Two strictly correlated electrons in a dot of 7 squares

In the continuous plane, the density ρ is constant on unit squares, listed with their lowest corners: A (1,0) 0.25, B (2,0) 0.1, C (0,1) 0.3, D (1,1) 0.65, E (0,2) 0.15, F (1,2) 0.4, G (2,2) 0.15. Pairs at distance d repel with w = 1/d. V is the least mean repulsion of any plan, a joint distribution of the 2 positions with density ρ.

Bounds on V are rounded outwards (lower ones down, upper ones up). Gaps come from the printed numbers.

With ∫rρ = (2.8, 3.35) and ∫r²ρ ≈ 11.533, the mean d² of a pair is at most about 2(11.533 − 19.063/2) = 4.003, which would need a fixed centre of mass. As w is falling and convex in d², V ≥ 0.499.

A plan on cell centres becomes a continuous one, with the same distances, when all particles slide together across their cells. This one gives V ≤ 0.729:
probability | cells | d² | repulsion, rounded
0.25 | AF | 4 | 0.500
0.1 | BD | 2 | 0.707
0.2 | CD | 1 | 1.000
0.1 | CF | 2 | 0.707
0.15 | DE | 2 | 0.707
0.05 | DF | 1 | 1.000
0.15 | DG | 2 | 0.707

For a lower bound, take any plan and round each coordinate up or down at random, independently and without bias, to a mesh of spacing h. That adds a variance of h²/6 on average, so if w″ ≤ κ the repulsion rises by at most κh²/6 for each pair and axis, or κh²/3 in all. Lowering 1/d to (3c² − d²)/(2c³) for d < c makes κ = 2/c³. Whatever the plan, each cell's weight goes equally to its corners, giving node occupations m. So for any potential u on the nodes, the rounded plan costs at least the mesh bound, Σmu + min(repulsion − Σu), minimized over all their configurations. For h = 1 and c = 1.9, with an optimal u rounded:
y = 0, x = 1, 2, 3: m = 0.0625, 0.0875, 0.025; u = 0.146, 0.094, 0
y = 1, x = 0, 1, 2, 3: m = 0.075, 0.3, 0.25, 0.025; u = 0.146, 0.343, 0.29, 0.094
y = 2, x = 0, 1, 2, 3: m = 0.1125, 0.375, 0.3, 0.0375; u = 0.199, 0.416, 0.363, 0.146
y = 3, x = 0, 1, 2, 3: m = 0.0375, 0.1375, 0.1375, 0.0375; u = 0.126, 0.219, 0.167, 0.073
Rounded down, Σmu is 0.5593 and the minimum is −0.0628, with particles at (2, 0) and (1, 2).

Finer meshes, with upper bounds from sliding plans across cells of side h (the best of which stands for V in gap/V), give
h | nodes | c | mesh bound | κh²/3, rounded up | V ≥ | V ≤ | gap/V | time
1 | 15 | 1.9 | 0.496 | 0.098 | 0.398 | 0.729 | 58% | 0.02 s
1/2 | 43 | 1.7 | 0.544 | 0.034 | 0.510 | 0.591 | 14% | 0.01 s
1/3 | 85 | 1.7 | 0.550 | 0.016 | 0.534 | 0.577 | 7.6% | 0.03 s
1/4 | 141 | 1.7 | 0.5531 | 0.0085 | 0.5446 | 0.5727 | 4.9% | 0.06 s
1/6 | 295 | 1.7 | 0.5546 | 0.0038 | 0.5508 | 0.5689 | 3.2% | 0.2 s
1/8 | 505 | 1.6 | 0.5605 | 0.0026 | 0.5579 | 0.5677 | 1.7% | 0.5 s

Averages over the finest plan (uncertified):
one electron in | its partner's position | distance
A, around (1.5, 0.5) | (1.4, 2.2) | 1.8
B, around (2.5, 0.5) | (1.1, 1.8) | 2.0
C, around (0.5, 1.5) | (2.0, 1.9) | 1.7
D, around (1.5, 1.5) | (1.3, 2.0) | 1.8
E, around (0.5, 2.5) | (1.7, 1.3) | 1.7
F, around (1.5, 2.5) | (1.3, 0.9) | 1.7
G, around (2.5, 2.5) | (1.0, 1.5) | 1.9